The spin of four strongly repelling electrons on a seven-site cluster with 12 bonds

The seven sites have one orbital each, and the 12 bonds are 1–2–3–4–5–6, 1–4, 1–5, 1–6, 1–7, 2–4, 2–5 and 3–5. The Hamiltonian is H = −t Σ hᵢⱼ + U Σ nᵢ↑nᵢ↓, where hᵢⱼ = Σσ (c†ᵢσ cⱼσ + h.c.) hops along a bond. Here t = −1, so energies are in units of |t|.

This finite Hubbard model holds four electrons, and E(S) is its lowest energy with total spin S. Which spin does the ground state have at large U, and from which U on can that be proved?

Each U that suffices for the proof is rounded up, as are bounds marked ≤, and any U up to which a trial state wins is rounded down. Ratios and percentages come from the printed numbers.

The one-electron levels are −2, −1.49207, −1, −0.67021, 0.25600, 1 and 3.90628. The fully polarized state fills the lowest four, for an energy of −5.1623 at any U. Let T be the hopping, P project on states with no doubly occupied site, and Q = 1 − P. At U = ∞ only PTP is left.

S | multiplets in P | in Q | lowest of T | lowest of PTP
0 | 70 | 126 | −6.9841 | −4.7480
1 | 105 | 105 | −6.4921 | −5.0353
2 | 35 | 0 | −5.1623 | −5.1623

The quintet wins at U = ∞, and since that state feels no repulsion, its energy E* ≈ −5.1623 is an upper bound at every U. For another spin, let γ be the height of PTP above E*, and κ the depth of T below E*, so that Q(H − E*)Q ≥ U − κ. With B = QTP, the Schur complement shows that this spin lies above E* once U > κ + ‖B(PTP − E*)⁻¹B†‖, and more crudely once U > κ + ‖B‖²/γ. For S = 1 the crude value is about 1.3298 + 18.36/0.1270. Keeping all of QHQ gives the exact U at which the spin passes E*. Each value is rounded up and verified (0.04 s in all), and covers every larger U.

S | κ | γ | ‖B‖² | U that suffices: crude | with the resolvent | with all of QHQ
0 | 1.8218 | 0.4143 | 22.64 | 56.5 | 13.8 | 8.99
1 | 1.3298 | 0.1270 | 18.36 | 146 | 26.4 | 22.2

So the ground state is a quintet for every U ≥ 22.2. The crude test asks for 6.6 times that, and the resolvent for 1.19 times. Trial states show where full polarization fails. Moving the top electron to the lowest orbital with its spin reversed gains 1.3298, and costs U times the double occupancy Σ⟨nᵢ↑⟩⟨nᵢ↓⟩ = 0.4590×0.4444 + 2×0.6256×0.1111 + 0.2445×0.1111 + 0.3100×0.1111 + 0.1176×0.1111 ≈ 0.418. A Gutzwiller factor g on the doubly occupied amplitudes trades one for the other.

g | ⟨T⟩ − E* ≤ | double occupancy ≤ | beats E* for U <
1 | −1.3297 | 0.41770 | 3.18
0.7 | −1.1859 | 0.26007 | 4.55
0.5 | −0.8718 | 0.15206 | 5.73
0.3 | −0.3354 | 0.06065 | 5.53
0.2 | 0.0142 | 0.02790 | never

The best state with one reversed spin beats E* up to U = 22.1. The threshold for full polarization therefore lies between 22.1 and 22.2. The table's best Gutzwiller state gets to 26% of the latter. Uncertified values of E(S) − E*, for the spins that depend on U, are:

U | S = 0 | S = 1
1 | −1.132 | −0.975
2 | −0.688 | −0.728
5 | −0.244 | −0.352
10 | 0.037 | −0.140
20 | 0.214 | −0.013
50 | 0.332 | 0.069
100 | 0.373 | 0.098

Other electron numbers N < 7 go the same way. Near ties at U = ∞ are left undecided.

N | E* | other S | κ | γ | ‖B‖² | U with the resolvent | with all of QHQ
2 | −3.4921 (S = 1) | 0 | 0.5079 | 0.1667 | 16.40 | 8.64 | 4.64
3 | −4.4921 (S = 3/2) | 1/2 | 1.0000 | 0.0781 | 18.09 | 33.8 | 29.7
5 | −4.9063 (S = 5/2) | 1/2 | 3.0778 | 0.1646 | 22.98 | 28.9 | 23.5
5 | the same | 3/2 | 2.2560 | 0.0543 | 18.23 | 83.6 | 79.4
6 | −3.906 (S = 2 or 3, within 0.01) | – | – | – | – | – | –